Density-matrix bounds for 1,4-diazabutadiene (HNCHCHNH) as the C1–C2 bond stretches, (8e, 8o)

The model geometry is planar C2h, with these bond lengths in Å: C1–N1, C2–N2 1.26; C1–C2 1.48; N1–H1, N2–H4 1.02; C1–H2, C2–H3 1.09. Angles: N1–C1–C2 127°, H2–C1–C2 116°, H1–N1–C1 115°. Dihedrals: N1–C1–C2–N2 180°, H1–N1–C1–C2 0°. From there C1–C2 is set to r = 1.3, 1.48, 1.8, 2.1, 2.5, 3 and 3.7 Å, the pieces moving rigidly. At each point H is the Coulomb Hamiltonian of 8 electrons in the 8 natural orbitals of a ¹Ag CASSCF/6-31G solution, with 11 inner orbitals (5 ag, 1 au, 5 bu) kept full. This finite model is defined by its integrals in double precision, and its lower bounds say nothing about the continuum.

Orbitals at 1.48 Å (C2h labels; main atomic weights):
1 (bg): π(C–N); N 2p 66%, C 2p 33%
2 (ag): σ(C1–C2); C 2p 44%, C 2s 41%
3 (bu): σ(C–H); C 2p 43%, H2/H3 1s 38%
4 (ag): σ(C–C, C–H); C 2p 62%, H2/H3 1s 36%
5 (bu): σ*(C–C, C–H); H2/H3 1s 52%, C 2s 30%
6 (ag): σ*(C–H); H2/H3 1s 49%, C 2p 33%
7 (bu): σ*(C1–C2); C 2p 66%, C 2s 18%
8 (bg): π*(C–N, C–C); C 2p 67%, N 2p 33%

E(r) is H's lowest singlet eigenvalue, in millihartree (mEh) from −186.819 hartree. The correlation energy will mean its depth below the restricted Hartree–Fock solution of H that is reached from Φ, the closed-shell determinant of these orbitals with most weight in that state. How do the lower bounds hold up along this path, and do MP2 or coupled cluster fall below them?

Energy bounds are rounded outwards (lower ones down, upper ones up), and MP2, CCSD and CCSD(T) energies towards E. The bounds' gaps, and the percentages that follow, come from the printed numbers.

⟨H⟩ is linear in the one- and two-electron density matrices (the moments), so its minimum under conditions that every state obeys is a lower bound, here certified in interval arithmetic. The minimizing moments are called the optimum. With annihilators a, occupations n = a†a and their total N, ⟨B†B⟩ ≥ 0 for any linear combination B of monomials aa (D), a†a† (Q) or a†a (G). For aaa (T1) or a†aa (T2), the three-electron terms cancel in ⟨B†B + BB†⟩ ≥ 0. The moments are spin-invariant, and obey the sum rules ⟨X(N − 8)⟩ = ⟨XS_z⟩ = 0 for X = 1 or a†a.

Full CI gives the trial state Ψ (¹Ag), which is numerically exact, so the gaps below are the lower bounds' own slack.
r | natural occupations | weight of Φ | correlation energy | E ≤
1.3 Å | 1.99 1.99 1.98 1.98 0.02 0.02 0.01 0.01 | 0.97 | 54.7 | −27.535
1.48 Å | 1.99 1.99 1.98 1.98 0.02 0.02 0.02 0.01 | 0.97 | 60.3 | −60.548
1.8 Å | 1.98 1.98 1.98 1.96 0.04 0.02 0.02 0.02 | 0.95 | 70.6 | −33.347
2.1 Å | 1.98 1.98 1.98 1.91 0.09 0.02 0.02 0.02 | 0.93 | 81.8 | 8.796
2.5 Å | 1.98 1.98 1.98 1.78 0.22 0.02 0.02 0.02 | 0.87 | 103 | 52.539
3 Å | 1.98 1.98 1.98 1.51 0.49 0.02 0.02 0.02 | 0.74 | 139 | 80.119
3.7 Å | 1.99 1.98 1.98 1.20 0.80 0.02 0.02 0.01 | 0.58 | 192 | 90.509

Lower bounds, with each gap as a share of the correlation energy:
r | DQ | DQG | DQG+T1 | DQG+T1+T2
1.3 Å | −156.3 (235%) | −32.67 (9.4%) | −28.737 (2.2%) | −27.594 (0.11%)
1.48 Å | −210.0 (248%) | −66.04 (9.1%) | −61.827 (2.1%) | −60.626 (0.13%)
1.8 Å | −260 (321%) | −38.74 (7.6%) | −34.781 (2.0%) | −33.460 (0.16%)
2.1 Å | −435 (543%) | 3.51 (6.5%) | 7.204 (1.9%) | 8.665 (0.16%)
2.5 Å | −572 (606%) | 47.29 (5.1%) | 50.889 (1.6%) | 52.411 (0.12%)
3 Å | −700 (561%) | 75.46 (3.4%) | 78.687 (1.0%) | 80.011 (0.078%)
3.7 Å | −869 (500%) | 86.67 (2.0%) | 89.410 (0.57%) | 90.428 (0.042%)
mean seconds | 0.2 | 0.3 | 0.7 | 3.3

Next is the DQG optimum, uncertified. An eigenvalue is the least value of a condition's mean square over B with coefficients of norm 1 (– if above −10⁻⁵).
r | DQG gap | largest difference from Ψ's occupations | T1 eigenvalue | T2 eigenvalue | gap closed by T1
1.3 Å | 5.135 | 0.0027 | −0.0024 | −0.0043 | 77%
1.48 Å | 5.492 | 0.0034 | −0.0032 | −0.0065 | 77%
1.8 Å | 5.393 | 0.0041 | −0.0040 | −0.0087 | 73%
2.1 Å | 5.286 | 0.0044 | −0.0038 | −0.0058 | 70%
2.5 Å | 5.249 | 0.0046 | −0.0037 | −0.0054 | 69%
3 Å | 4.659 | 0.0074 | −0.0041 | −0.0060 | 69%
3.7 Å | 3.839 | 0.0071 | −0.0041 | −0.0089 | 71%

At 1.48 Å, where the DQG gap is largest in mEh, Ψ has the leading weights |22220000⟩ 0.967, |02220002⟩ 0.0057, |22111100⟩ 0.0052 (digits are occupations of that point's natural orbitals, in order). The DQG optimum violates T2, for example on orbitals 1 [π(C–N)], 4 [σ(C–C, C–H)] and 8 [π*(C–N, C–C)]. For B = a†₄↑a₈↑a₁↑ (braces are anticommutators), {B†, B} = n₁↑(1−n₄↑)n₈↑ + (1−n₁↑)n₄↑(1−n₈↑) = n₄↑ − n₁↑n₄↑ + n₁↑n₈↑ − n₄↑n₈↑ has the mean 0.0002 in Ψ, but −0.0011 in that optimum. Alone, this inequality gives E ≥ −65.96, closing 1.5% of the gap.

That optimum also violates T1, for example on orbitals 1 [π(C–N)], 7 [σ*(C1–C2)] and 8 [π*(C–N, C–C)]. For B = a₈↓a₇↑a₁↑, {B†, B} = n₁↑n₇↑n₈↓ + (1−n₁↑)(1−n₇↑)(1−n₈↓) = 1 − n₁↑ − n₇↑ − n₈↓ + n₁↑n₇↑ + n₁↑n₈↓ + n₇↑n₈↓ has the mean 0.0006 in Ψ, but −0.0007 in that optimum. Alone, this inequality gives E ≥ −66.01, closing 0.5% of the gap.

At 3.7 Å, Ψ has the leading weights |22220000⟩ 0.585, |22202000⟩ 0.390, |02220002⟩ 0.0040. The DQG optimum violates T1, for example on orbitals 1 [π(C–N)], 3 [σ(C–H)] and 8 [π*(C–N, C–C)]. For B = a₈↑a₃↑a₁↑, {B†, B} = n₁↑n₃↑n₈↑ + (1−n₁↑)(1−n₃↑)(1−n₈↑) = 1 − n₁↑ − n₃↑ − n₈↑ + n₁↑n₃↑ + n₁↑n₈↑ + n₃↑n₈↑ has the mean 0.0002 in Ψ, but −0.0012 in that optimum. Alone, this inequality, the better of two tried, gives E ≥ 86.71, closing 1.0% of the gap.

MP2, CCSD (iterated from the CISD amplitudes) and CCSD(T) are floating-point values for the same H, on the restricted Hartree–Fock solution that Φ relaxes to. A value below a lower bound is marked with the first rung that shows it. Unmarked values lie above E.
r | HOMO–LUMO gap (hartree) | MP2 | CCSD | CCSD(T)
1.3 Å | 0.77 | −12.1 | −27.400 | −27.500
1.48 Å | 0.75 | −43.3 | −60.376 | −60.496
1.8 Å | 0.72 | −12.1 | −33.06 | −33.241
2.1 Å | 0.64 | 35.4 | 9.31 | 8.990
2.5 Å | 0.44 | 90.6 | 53.58 | 52.89
3 Å | 0.30 | 137.3 | 82.11 | 80.48
3.7 Å | 0.19 | 160.9 | 93.5 | 90.10 < DQG+T1+T2
CCSD(T) is below this H's exact energy at 3.7 Å, by at least 90.428 − 90.10 = 0.328 mEh (0.17% of the correlation energy).

One point's lower bound and another's upper bound enclose E(3.7 Å) − E(1.48 Å), which the trial energies put at 151.057.
conditions | at least | at most | width over that
DQG | 86.67 − (−60.548) = 147.218 | 90.509 − (−66.04) = 156.549 | 6.2%
DQG+T1 | 89.410 − (−60.548) = 149.958 | 90.509 − (−61.827) = 152.336 | 1.6%
DQG+T1+T2 | 90.428 − (−60.548) = 150.976 | 90.509 − (−60.626) = 151.135 | 0.11%
DQG proves that 1.48 Å is the lowest of these points in this orbital space, whereas DQ cannot rule out 1.3 Å, 1.8 Å, 2.1 Å, 2.5 Å, 3 Å or 3.7 Å.